Delsarte–Yudin and Cohn–Woo three-point bounds for 11 particles on the sphere S⁷ with the long-range repulsion −r

N = 11 classical particles lie on the unit sphere in ℝ⁸, and r is the chord between two. The energy E sums −r over all 55 pairs, and E₀ is its minimum.

Bounds are rounded outwards (lower ones down, upper ones up). The percentages that pairs and triples leave or close come from the printed bounds, and shares of the slack are rounded so that they add up.

With t = x·y = 1 − r²/2, a pair has f(t) = −(2 − 2t)^(1/2). The zonal polynomials of S⁷ are P₁ = t, P₂ = (8t² − 1)/7, P₃ = (10t³ − 3t)/7, P₄ = (40t⁴ − 20t² + 1)/21, … By the addition theorem, each structure factor S_k = 1 + (2/11) Σ_pairs P_k(t) is a sum of squares. For h = Σ c_k P_k,
E = 60.5 c₀ − 5.5 h(1) + Σ_pairs (f − h) + 5.5 Σ_(k≥1) c_k S_k,
so E₀ ≥ 60.5 c₀ − 5.5 h(1) if h ≤ f and c₁, c₂, … ≥ 0.

Where should h touch f? The uniform moments are ⟨t^j⟩ = 0, 1/8, 0, … If S₁ to S_m vanished, a particle's 10 partners would have Σ t^j = 11⟨t^j⟩ − 1 = −1, 3/8, −1, … up to j = m. Rule m, the Gauss or Radau quadrature for these sums, puts w partners at each root t of a polynomial. As f's derivatives are nonnegative, its Hermite interpolant there is an h ≤ f. Each has c_k ≥ 0, and proves E₀ ≥ 5.5 Σ w f. The last column is the rule's own 1 + Σ w P_(m+1)(t), which no real configuration can make negative. All entries are calculated from the unrounded t and w.
m | polynomial | t (w) | f(t) | lower bound | S_(m+1)
1 | 10t + 1 | −1/10 (10) | −1.483 | −81.579 | −0.31
2 | (t + 1)(72t + 5) | −1 (0.33), −0.069 (9.67) | −2.000, −1.462 | −81.4079 | 0.95
At m = 3, 16t² + 56t + 5 has a root outside (−1, 1). Rule 2 has S₄ = 1.7, S₅ = 0.52, S₆ = 1.2, S₇ = 0.77, S₈ = 1.4, and nothing negative up to k = 14, so by duality those degrees add nothing.

For an explicit h of degree 2, round the nodes to −1, −0.1, −0.1 (doubled where h is tangent). Calculated unrounded and shown to 6 decimals, f's divided differences are
order 0: −2, −1.48324, −1.48324
order 1: 0.574178, 0.6742
order 2: 0.111135
h = −2 + 0.574178(t + 1) + 0.111135(t + 1)(t + 0.1)
= −1.414708 + 0.696427t + 0.111135t²
= −1.400816 + 0.696427 P₁ + 0.097243 P₂.
Here f − h = (t + 1)(t + 0.1)² f⁽³⁾(ξ)/6 ≥ 0, h(1) = −0.607146 and E₀ ≥ −81.411.

Could real particles follow rule 2? Call its shells A, B. The polynomials ℓ_a = Σ ℓ_ak P_k that are 1 on shell a and 0 on the others are −0.0746 − 1.0746 P₁, 1.0746 + 1.0746 P₁. Sums of their products would be uniform averages, so a pair in shell c, at t, would carry 11 Σ ℓ_ak ℓ_bk P_k(t)/n_k − ℓ_a(1)δ_bc − ℓ_b(1)δ_ac triangles with the other sides a and b, where n_k = 1, 8 counts harmonics. The table uses the unrounded t and ℓ.
ab on c | Gram determinant | count
AA on A | −4 | 0.772
AB on A | −1.144 | −1.444
BB on A | −0.019 | 11.115
AA on B | −1.144 | −0.049
AB on B | −0.019 | 0.377
BB on B | 0.985 | 8.294
The count is negative for AB on A and AA on B. The count is positive, although a negative determinant forbids the triangle, for AA on A, BB on A and AB on B.

For three distinct particles x, y, z let u = x·y, v = x·z, p = y·z − uv and q = (1 − u²)(1 − v²). The zonal polynomials of the azimuths about x become Q₀ = 1, Q₁ = p, Q₂ = (7p² − q)/6, Q₃ = (3p³ − pq)/2, Q₄ = (33p⁴ − 18p²q + q²)/16, Q₅ = (143p⁵ − 110p³q + 15pq²)/48, … Averaged over triples, M_k[i, j] = 9⟨u^i v^j Q_k⟩ + ⟨u^(i+j) (1 − u²)^k⟩ is positive semidefinite, by the same addition theorem, and the Gram determinant requires q ≥ p². A semidefinite program adds this up to total degree D, and interval arithmetic verifies its bound.
D | moments | nearest shells t (w) with w > 0.06, uncertified | lower bound | seconds
4 | 10 | −1 (0.3), −0.11 (5.4), −0.02 (4.2) | −81.3908 | 0.1
6 | 22 | −0.8 (0.5), −0.1 (5.8), −0.0001 (3.7) | −81.3796 | 0.5
8 | 40 | −1 (0.2), −0.26 (3.2), 4×10⁻⁵ (6.6) | −81.36894 | 0.7
10 | 66 | −1 (0.2), −0.26 (3.2), 0 (6.6) | −81.36893 | 1.3
12 | 101 | −1 (0.2), −0.26 (3.2), 0 (6.6) | no gain | 3.2

The best of 1000 numerical descents has, numerically, 2 kinds of site (8 + 3). Its pairs lie at t = −1/2 (×3), −1/3 (×12), 0 (×40), where f = −1.732, −1.633, −1.414. Its verified energy gives −81.36893 ≤ E₀ ≤ −81.36061. Random positions average −76.413, so the correlation energy (the amount that the upper bound saves) is 4.948. Pairs alone leave 0.96% of the correlation energy. Triples close 36.2% of that at D = 4, 59.8% at D = 6, 82.4% at D = 8, 82.4% at D = 10 and 82.4% at D = 12, leaving 0.17%.

At D = 6 the gain over pairs (uncertified) falls to 11% without M₁ and 19% without M₂. It stays above 95% without any one of q ≥ p², M₀ and M₃. At D = 10, S₁ to S₄ are 0, 0.017, 1.1, 1.5 in the relaxed optimum (where 0 means under 10⁻⁴) and 0, 0.0043, 1.2, 1.2 in the trial. On the trial, the certificate's slack comes from M₂ (74%), pairs off the contacts (22%) and smaller terms (4%). No pair's slack can exceed the gap, so interval bounds on it show that a ground state has every r in [0.56, 0.86] or [1.05, 2].